NO¹⁴⁺ at a bond length of 0.3: a lower bound from the local energy, built term by term

An electron moves around two fixed nuclei on the z axis: A, of charge 8, at z = −0.15, and B, of charge 7, at z = 0.15. Its distances are a from A and b from B. E is the ground-state energy. In atomic units, without the constant Coulomb energy between A and B,
  H = −∇²/2 + V, with V = −8/a − 7/b.
A large variational calculation gives E ≈ −59.1574 (computed), and the continuum starts at 0. The task is to prove a lower bound without a basis set.

The configurations are |a − b| ≤ 0.3 ≤ a + b. Let c = (a² + b² − 0.09)/(2ab), the cosine of the angle between the directions to A and B. The lowest state is unique and has no nodes, so it is a function of a and b. With Δ = ∇²,
  |∇a|² = 1, |∇b|² = 1, ∇a·∇b = c, Δa = 2/a, Δb = 2/b.

The local energy of φ = exp(−S) is
  W = Hφ/φ = V + ΔS/2 − |∇S|²/2.
For any state ψ of this form, integration by parts gives ⟨ψ|H − W|ψ⟩ = ∫|∇ψ − ψ∇φ/φ|²/2 ≥ 0, so E ≥ inf W (Barta's inequality). Here S must be finite inside the region. It may have cusps, but no kink across a surface, which would add a delta function to W. W is concave in the coefficients of S, so optimizing them is a convex problem with one constraint for each configuration, and only a few constraints are active. Adding a multiple of f to S changes W at the rate Δf/2 − ∇S·∇f. It can raise the best bound by at most its coefficient times the sum of these rates, weighted by the active constraints' Lagrange multipliers. Limits are for ε → 0⁺. Where W diverges, the constraint is that its leading coefficient is not negative, and the rates are those of that coefficient. The rates use the printed coefficients. Multipliers and optimized values are only computed. The multipliers add up to 1, apart from those where W diverges, and negligible ones are left out. “Proved” means that W ≥ the bound, with its denominators cleared, was verified rigorously for all configurations by Bernstein subdivision. Proved bounds are rounded down, and the gaps and their percentages come from the bounds and E as printed.

Start with S = αa + βb, for which
  W = (α − 8)/a + (β − 7)/b − α²/2 − β²/2 − αβc.
With β = 7 and α = 8, E ≥ −113 is proved, which leaves a gap of 54 to the computed E.
At the optimum, the active constraints are:
  (1) a = 0.2, b = 0.5 (on the axis, on the side of A): W = −α²/2 − αβ − β²/2 + 5α + 2β − 54, multiplier 1
  (2) a = 0.3 + ε, b = ε (at B): εW → β − 7, multiplier 13
  (3) a = ε, b = 0.3 + ε (at A): εW → α − 8, multiplier 10
Constraint (1) lies on a = b − 0.3, where
  W = (β − 7)/b − (α + β)²/2 + 10(α − 8)/(10b − 3).

Each new term comes from a scan of simple ones, with constants sized from the variational wave function. Every candidate in turn is added, with all the coefficients roughly optimized, and one is picked by how much of the gap it closes, with a penalty for a long Δf. The other candidates shown are sampled afterwards, favouring those that gain, but leaving out any that beat it or nearly tie. Pairs of the candidates shown are tried too, though some may be skipped. A pair is kept only if it looks clearly better than those tried that include the term picked and have no tiny coefficient. The search also tries dropping a term that it added earlier, or changing any constant in it. These tries are reported only when they are adopted.

Round 1. About 45 candidates are tried for a term γf, including these:
  f = 1/(a² + b²), Δf = −12/(a² + b²)² + 8a²/(a² + b²)³ + 8b²/(a² + b²)³ + 16abc/(a² + b²)³.
  f = ab/(0.2 + a + b), Δf = 2a/(b(0.2 + a + b)) + 2b/(a(0.2 + a + b)) + 2c/(0.2 + a + b) − 2a(2 + c)/(0.2 + a + b)² − 2b(2 + c)/(0.2 + a + b)² + 4ab(1 + c)/(0.2 + a + b)³.
  f = ln(0.05 + a² + b²), Δf = 64(6 + 25a² + 25b²)/(1 + 20a² + 20b²)².
  f = ab/(a + b), Δf = 2a/(b(a + b)) + 2b/(a(a + b)) + 2c/(a + b) − 2a(2 + c)/(a + b)² − 2b(2 + c)/(a + b)² + 4ab(1 + c)/(a + b)³.
  f = ln(1.3 + a − b), Δf = 2/(a(1.3 + a − b)) − 2/(b(1.3 + a − b)) + 2(c − 1)/(1.3 + a − b)².
With all the coefficients optimized again:
  f | rates at (1), (2), (3) | weighted sum | best γ | bound
  1/(a² + b²) | 260, 0, 0 | 260 | no gain (meaning under about 1% of what is left to gain)
  ab/(0.2 + a + b) | −5.7, 0.6, 0.6 | 8.1 | 11 | −66
  ln(0.05 + a² + b²) | −53, 0, 0 | −53 | no gain
  ab/(a + b) | −6.4, 1, 1 | 17 | 8.2 | −71
  ln(1.3 + a − b) | 3, −0.63, 1 | 4.8 | 16 | −65
Keep ln(1.3 + a − b), so that S = αa + βb + γ ln(1.3 + a − b).
With γ = 16, β = 17.1 and α = −6.8, E ≥ −65 is proved, which leaves a gap of 5.8.
At the optimum, the active constraints are:
  (1) a = 0.106, b = 0.307 (on the side of A): multiplier 0.87
  (2) a = 0.355, b = 0.055 (on the axis, on the side of B): multiplier 0.13
Constraint (2) lies on a = 0.3 + b, where
  W = (8β − 5γ − 56)/(8b) − (α + β)²/2 + 5(8α + 5γ − 64)/(4(3 + 10b)).

Round 2. About 45 candidates are tried for a term δf, including these:
  f = a/(0.3 + b), Δf = 2/(a(0.3 + b)) − 2a/(b(0.3 + b)²) − 2c/(0.3 + b)² + 2a/(0.3 + b)³.
  f = ln(1 + b), Δf = 2/(b(1 + b)) − 1/(1 + b)².
  f = ln(0.6 + a − b), Δf = 2/(a(0.6 + a − b)) − 2/(b(0.6 + a − b)) + 2(c − 1)/(0.6 + a − b)².
  f = ln(a² + b²), Δf = 12/(a² + b²) − 4a²/(a² + b²)² − 4b²/(a² + b²)² − 8abc/(a² + b²)².
  f = a/(1 + b), Δf = 2/(a(1 + b)) − 2a/(b(1 + b)²) − 2c/(1 + b)² + 2a/(1 + b)³.
With all the coefficients optimized again:
  f | rates at (1), (2) | weighted sum | best δ | bound
  a/(0.3 + b) | 1.9, −43 | −3.9 | −0.21 | −64.5
  ln(1 + b) | −1.16, 7.02 | −0.097 | no gain
  ln(0.6 + a − b) | 0.73, −17 | −1.6 | −3.0 | −61.3
  ln(a² + b²) | −7.2, −39 | −11 | −0.11 | −64.0
  a/(1 + b) | 0.80, −10 | −0.60 | −1.4 | −64.1
Keep ln(0.6 + a − b), so that S = αa + βb + γ ln(1.3 + a − b) + δ ln(0.6 + a − b).
With δ = −3, γ = 32.1, β = 23.9 and α = −13.93, E ≥ −61.4 is proved, which leaves a gap of 2.2.
At the optimum, the active constraints are:
  (1) a = 0.14, b = 0.276 (on the side of A): multiplier 0.77
  (2) a = 0.06, b = 0.36 (on the axis, on the side of A): multiplier 0.12
  (3) a = 0.351, b = 0.067 (on the side of B): multiplier 0.11

Round 3. About 40 candidates are tried for a term ηf, including these:
  f = b²/(0.1 + b²), Δf = 6/(0.1 + b²) − 14b²/(0.1 + b²)² + 8b⁴/(0.1 + b²)³.
  f = ln(0.2 + a²), Δf = 6/(0.2 + a²) − 4a²/(0.2 + a²)².
  f = ab/(2 + a + b), Δf = 2a/(b(2 + a + b)) + 2b/(a(2 + a + b)) + 2c/(2 + a + b) − 2a(2 + c)/(2 + a + b)² − 2b(2 + c)/(2 + a + b)² + 4ab(1 + c)/(2 + a + b)³.
  f = ln(a + b), Δf = 2/(a(a + b)) + 2/(b(a + b)) − 2(1 + c)/(a + b)².
  f = a/(a + b), Δf = 2/(a(a + b)) − 2(2 + c)/(a + b)² − 2a/(b(a + b)²) + 4a(1 + c)/(a + b)³.
  f = (a − b)²/(0.03 + (a − b)²).
With all the coefficients optimized again:
  f | rates at (1), (2), (3) | weighted sum | best η | bound
  b²/(0.1 + b²) | −1.8, −12, 14 | −1.3 | −0.22 | −61.19
  ln(0.2 + a²) | 3.4, 8.7, −12 | 2.3 | 0.18 | −61.07
  ab/(2 + a + b) | −0.051, 1.1, 0.85 | 0.19 | 3.2 | −60.70
  ln(a + b) | −6.1, −13, −11 | −7.5 | −0.12 | −60.48
  a/(a + b) | −2.7, 8.0, −6.3 | −1.8 | −0.055 | −61.26
  (a − b)²/(0.03 + (a − b)²) | −11, −17, −18 | −12 | −0.022 | −61.07
Keep ln(a + b), so that S = αa + βb + γ ln(1.3 + a − b) + δ ln(0.6 + a − b) + η ln(a + b).
With η = −0.12, δ = −3, γ = 31.93, β = 24.03 and α = −13.53, E ≥ −60.5 is proved, which leaves a gap of 1.3.
At the optimum, the active constraints are:
  (1) a = 0.18, b = 0.31 (on the side of A): multiplier 0.35
  (2) a = 0.0825, b = 0.2175 (between A and B, on the side of A): multiplier 0.25
  (3) a = 0.093, b = 0.393 (on the axis, on the side of A): multiplier 0.21
  (4) a = 0.386, b = 0.1 (on the side of B): multiplier 0.19
Constraint (2) lies on a = 0.15 + 0.5ℓ, b = 0.15 − 0.5ℓ for some ℓ, where
  W = 20γ/((1.3 + ℓ)(3 + 10ℓ)) − 20γ/((1.3 + ℓ)(3 − 10ℓ)) − 2γ/(1.3 + ℓ)² + 20(3α + 10η − 24)/(3(3 + 10ℓ)) + 20δ/((3 + 10ℓ)(0.6 + ℓ)) + 20(3β + 10η − 21)/(3(3 − 10ℓ)) − 20δ/((3 − 10ℓ)(0.6 + ℓ)) − 2δ/(0.6 + ℓ)² − (α − β + 2γ/(1.3 + ℓ) + 2δ/(0.6 + ℓ))²/2.

Round 4. About 40 candidates are tried for a term ζf, including these:
  f = a/(0.1 + b), Δf = 2/(a(0.1 + b)) − 2a/(b(0.1 + b)²) − 2c/(0.1 + b)² + 2a/(0.1 + b)³.
  f = (a − b)²/(0.03 + (a − b)²).
  f = a/(0.3 + b).
  f = (a − b)⁶, Δf = 12(a − b)⁵/a − 12(a − b)⁵/b + 60(1 − c)(a − b)⁴.
With all the coefficients optimized again:
  f | rates at (1), (2), (3), (4) | weighted sum | best ζ | bound
  a/(0.1 + b) | −3.4, 30, 1.0, −10 | 4.6 | no gain
  (a − b)²/(0.03 + (a − b)²) | −6.3, −22, −10, −11 | −12 | −0.022 | −60.24
  a/(0.3 + b) | −3.33, 16.6, 0.719, −17.0 | −0.095 | no gain
  (a − b)⁶ | 0.0057, 0.020, −0.12, −0.059 | −0.029 | −33 | −60.18
Keep (a − b)⁶, so that S = αa + βb + γ ln(1.3 + a − b) + δ ln(0.6 + a − b) + η ln(a + b) + ζ(a − b)⁶.
With ζ = −30, η = −0.12, δ = −3.6, γ = 34.9, β = 25.4 and α = −14.93, E ≥ −60.22 is proved, which leaves a gap of 1.1.
At the optimum, the active constraints are:
  (1) a = 0.164, b = 0.321 (on the side of A): multiplier 0.59
  (2) a = 0.093, b = 0.393 (on the axis, on the side of A): multiplier 0.16
  (3) a = 0.26, b = 0.04 (between A and B, on the side of B): multiplier 0.09
  (4) a = 0.072, b = 0.228 (between A and B, on the side of A): multiplier 0.09
  (5) a = 0.355, b = 0.134 (on the side of B): multiplier 0.07

Round 5. About 40 candidates are tried for a term κf, including these:
  f = (a − b)⁴, Δf = 8(a − b)³/a − 8(a − b)³/b + 24(1 − c)(a − b)².
  f = ab/(2 + a + b).
  f = (a − b)⁵, Δf = 10(a − b)⁴/a − 10(a − b)⁴/b + 40(1 − c)(a − b)³.
  f = ln(0.5 + a² + b²), Δf = 4(159 + 100a² + 100b²)/(25(1 + 2a² + 2b²)²).
  f = a/(a + b).
  f = ln(0.1 + b), Δf = 2/(b(0.1 + b)) − 1/(0.1 + b)².
  f = ab, Δf = 2a/b + 2b/a + 2c. It makes ε²W → −2κ² at a = 1/ε + 0.3, b = 1/ε, so κ = 0.
With all the coefficients optimized again:
  f | rates at (1), (2), (3), (4), (5) | weighted sum | best κ | bound
  (a − b)⁴ | 0.18, −0.89, 0.55, 0.58, 0.12 | 0.074 | 5.4 | −59.89
  ab/(2 + a + b) | −0.35, 0.14, 2.1, 0.72, −0.23 | 0.054 | 2.0 | −60.10
  (a − b)⁵ | −0.048, 0.33, 0.26, −0.15, 0.056 | 0.038 | 21 | −59.42
  ln(0.5 + a² + b²) | −1.2, −6.6, 13, 13, −3.0 | 0.37 | 0.46 | −60.17
  a/(a + b) | −3.2, −1.0, −59, 17, 2.2 | −5.7 | no gain
  ln(0.1 + b) | −8.4, −17, 130, 22, −14 | 5.0 | no gain
Keep (a − b)⁵, so that S = αa + βb + γ ln(1.3 + a − b) + δ ln(0.6 + a − b) + η ln(a + b) + ζ(a − b)⁶ + κ(a − b)⁵.
With κ = 21, ζ = −42, η = −0.13, δ = −5.657, γ = 44.96, β = 29.552 and α = −19.13, E ≥ −59.43 is proved, which leaves a gap of 0.27.

In all, S = −19.13a + 29.552b + 44.96 ln(1.3 + a − b) − 5.657 ln(0.6 + a − b) − 0.13 ln(a + b) − 42(a − b)⁶ + 21(a − b)⁵
gives E ≥ −59.43. The gap is 0.51% of the first one, and 0.46% of the binding energy. Optimized, all the terms give −59.42, and leaving out one that was added earlier would give:
  without ln(1.3 + a − b): −62.4
  without ln(0.6 + a − b): −61.3
  without ln(a + b): −60.26
  without (a − b)⁶: −60.48